Boundary terms in a cluster bound for the ionic t–V model on the staggered dimer ladder at n = 1/2

Spinless fermions move on an infinite one-dimensional lattice with sites A, B, C and D in each cell. Each cell's bonds, with the far end's cell offset in brackets, are of three types:
  α (strong legs): A–B, D–C(1), with t = 1, V = 6
  β (weak legs): C–D, B–A(1), with t = 0.8, V = 4.8
  γ (rungs): A–C, B–D, with t = 0.5, V = 3
Each site has three bonds.

  H = Σ_bonds [−t T_ij + V q_i q_j] + Σ_sites ε q_i,

with T_ij = c†_i c_j + h.c. and q_i = n_i − ½. Here ε = 0.25 on A and D; ε = −0.25 on B and C. There are n = 1/2 fermions per site, or 2 per cell, and e is the ground-state energy per site.

Take the cluster A0 B0 C0 D0 A1 B1 C1 D1 C2, with sites numbered 1 to 9 in that order. Sites are named by position, so B1 is site B of cell 1. Which equalities between the means of equivalent operators raise its lower bound on e most, starting from equal weights?

Bounds are rounded outwards (lower ones down, upper ones up). Gaps and percentages come from the printed numbers.

Averaging a ground state over the lattice's symmetries keeps its energy and gives equivalent terms equal means. The equivalent sites are A ~ D and B ~ C. So if a cluster operator h has the same total coefficient, for each type of term, as one cell of H − μ Σ q_i, then 4e = ⟨h⟩, which is at least the lowest level λ of h over all sectors of particle number. Each bound has its own best μ, and a cluster's means refer to a mixture of the lowest states of h with the right density. The cluster has the bonds α 12 47 56 89, β 25 34 78, γ 13 24 57 68. Equal weights give
  h = −0.5(T_12 + T_47 + T_56 + T_89) − (8/15)(T_25 + T_34 + T_78) − 0.25(T_13 + T_24 + T_57 + T_68) + 3(q_1 q_2 + q_4 q_7 + q_5 q_6 + q_8 q_9) + 3.2(q_2 q_5 + q_3 q_4 + q_7 q_8) + 1.5(q_1 q_3 + q_2 q_4 + q_5 q_7 + q_6 q_8) + 0.125(q_1 + q_4 + q_5 + q_8) − 0.1(q_2 + q_3 + q_6 + q_7 + q_9) − μ[0.5(q_1 + q_4 + q_5 + q_8) + 0.4(q_2 + q_3 + q_6 + q_7 + q_9)],
and e ≥ −1.972482 at μ ≈ −3.95. The largest sector has 126 states. Some of the means that should agree are (uncertified)
  q_1 −0.478, q_4 −0.469, q_5 −0.470, q_8 −0.460;
  q_2 0.471, q_3 0.475, q_6 0.479, q_7 0.478, q_9 0.444;
  T_12 0.263, T_47 0.182, T_56 0.265, T_89 0.309;
  T_25 0.195, T_34 0.283, T_78 0.206;
  T_13 0.121, T_24 0.061, T_57 0.066, T_68 0.089.

Upper bounds come from trial states. Uncorrelated sites, filled at random so as to minimize just the on-site terms, have energy −1.85. A Hartree–Fock state with about equal densities on equivalent sites gives e ≤ −1.952371. A matrix-product state of bond dimension 16 gives e ≤ −1.952828. A gap is the distance from a lower bound to −1.952828, relative to the energy −1.85 + 1.952828 = 0.102828 gained over the uncorrelated sites.

If operators F and G are equivalent in the lattice, a multiple of F − G may be added to h, and the best one forces ⟨F⟩ = ⟨G⟩. For the five types of operator whose means disagree most, among simple ones on up to three orbitals, imposing just the most violated relation gives
  T_89 − T_47, with mean 0.127: e ≥ −1.970204;
  T_34 − T_25, with mean 0.088: e ≥ −1.971324;
  q_6 T_89 − q_2 T_47, with mean 0.062: e ≥ −1.970213;
  T_13 − T_24, with mean 0.060: e ≥ −1.971928;
  q_7 T_89 − q_3 T_47, with mean 0.059: e ≥ −1.970585.
Each step below makes such trials and keeps the best, reoptimizing all coefficients. An arrow is a translation, and ~ another symmetry.
step | F | G | their sites | ⟨F⟩, ⟨G⟩ before | both after | lower bound | its rise as a share of the starting gap
1 | T_89 | T_47 | D1 C2 → D0 C1 | 0.309, 0.182 | 0.229 | −1.970204 | 12%
2 | q_6 T_34 | q_9 T_25 | B1 C0 D0 ~ C2 B0 A1 | 0.134, 0.089 | 0.108 | −1.968974 | 6.3%
3 | q_6 T_13 | q_9 T_24 | B1 A0 C0 ~ C2 B0 D0 | 0.061, 0.028 | 0.039 | −1.968303 | 3.4%
4 | q_3 | q_9 | C0 → C2 | 0.485, 0.459 | 0.474 | −1.966586 | 8.7%
5 | q_5 T_78 | q_1 T_34 | A1 C1 D1 → A0 C0 D0 | −0.092, −0.117 | −0.106 | −1.966031 | 2.8%
6 | T_12 | T_47 | A0 B0 ~ D0 C1 | 0.259, 0.218 | 0.230 | −1.965718 | 1.6%
7 | q_8 | q_1 | D1 ~ A0 | −0.466, −0.484 | −0.472 | −1.962309 | 17%
8 | T_13 | T_57 | A0 C0 → A1 C1 | 0.103, 0.064 | 0.085 | −1.961933 | 1.9%
9 | q_4 T_12 | q_8 T_56 | D0 A0 B0 → D1 A1 B1 | −0.107, −0.123 | −0.111 | −1.961725 | 1.1%
10 | q_3 q_6 | q_2 q_9 | C0 B1 ~ B0 C2 | 0.231, 0.219 | 0.228 | −1.960362 | 6.9%
11 | q_2 q_4 | q_1 q_3 | B0 D0 ~ A0 C0 | −0.224, −0.237 | −0.227 | −1.955551 | 24%
12 | T_49 | T_16 | D0 C2 ~ A0 B1 | −0.010, −0.091 | −0.016 | −1.955264 | 1.5%

At step 11 the largest mismatch, 0.021 between T_13 and T_68, would have gained 0.000123, against 0.004811 for the one kept. Steps 2, 3, 5, 9, 10 and 12 bring in operators that h did not contain. Rounded to three decimals, the final certificate, at μ = −2.797, adds to h
  −0.047(T_89 − T_47) + 0.205(q_6 T_34 − q_9 T_25) + 0.177(q_6 T_13 − q_9 T_24) − 0.956(q_3 − q_9) + 0.165(q_5 T_78 − q_1 T_34) + 0.403(T_12 − T_47) + 2.012(q_8 − q_1) + 0.07(T_13 − T_57) + 0.276(q_4 T_12 − q_8 T_56) + 1.024(q_3 q_6 − q_2 q_9) + 3.463(q_2 q_4 − q_1 q_3) + 0.026(T_49 − T_16).
With 0, 1, 2, … fermions the lowest levels are about 1.31, −3.35, −6.06, −7.71, −7.821, −7.821, −7.821, −2.41, 4.82, 12.49. The proved minimum gives e ≥ −7.821434/4 ≥ −1.955359. A separate certificate, not shown, has less rounded coefficients, and its own minimum over all particle numbers gives −1.955264.

Optimizing the weights of H's terms imposes 23 relations and gives −1.953340. Whole families add to that:
family | more relations | lower bound | share of that gap closed
+ q_k q_i q_j | 35 | −1.953060 | 55%
+ T_ij | 13 | −1.953091 | 49%
+ q_i q_j | 13 | −1.953136 | 40%
+ the families on up to two orbitals together | 26 | −1.953045 | 58%
The single families' largest mismatches at the optimized weights are q_2 q_4 q_9 −0.109 against q_1 q_3 q_6 −0.113; T_49 −0.008 against T_16 −0.133; q_4 q_9 −0.228 against q_1 q_6 −0.232.
The last row took 2 s from a warm start, and the twelve chosen relations reach 89% of its gain over their starting point.

Result: −1.953045 ≤ e ≤ −1.952828, a gap of 0.21%. The lower bound comes from adding the families on up to two orbitals together, by a separate certificate that is not shown.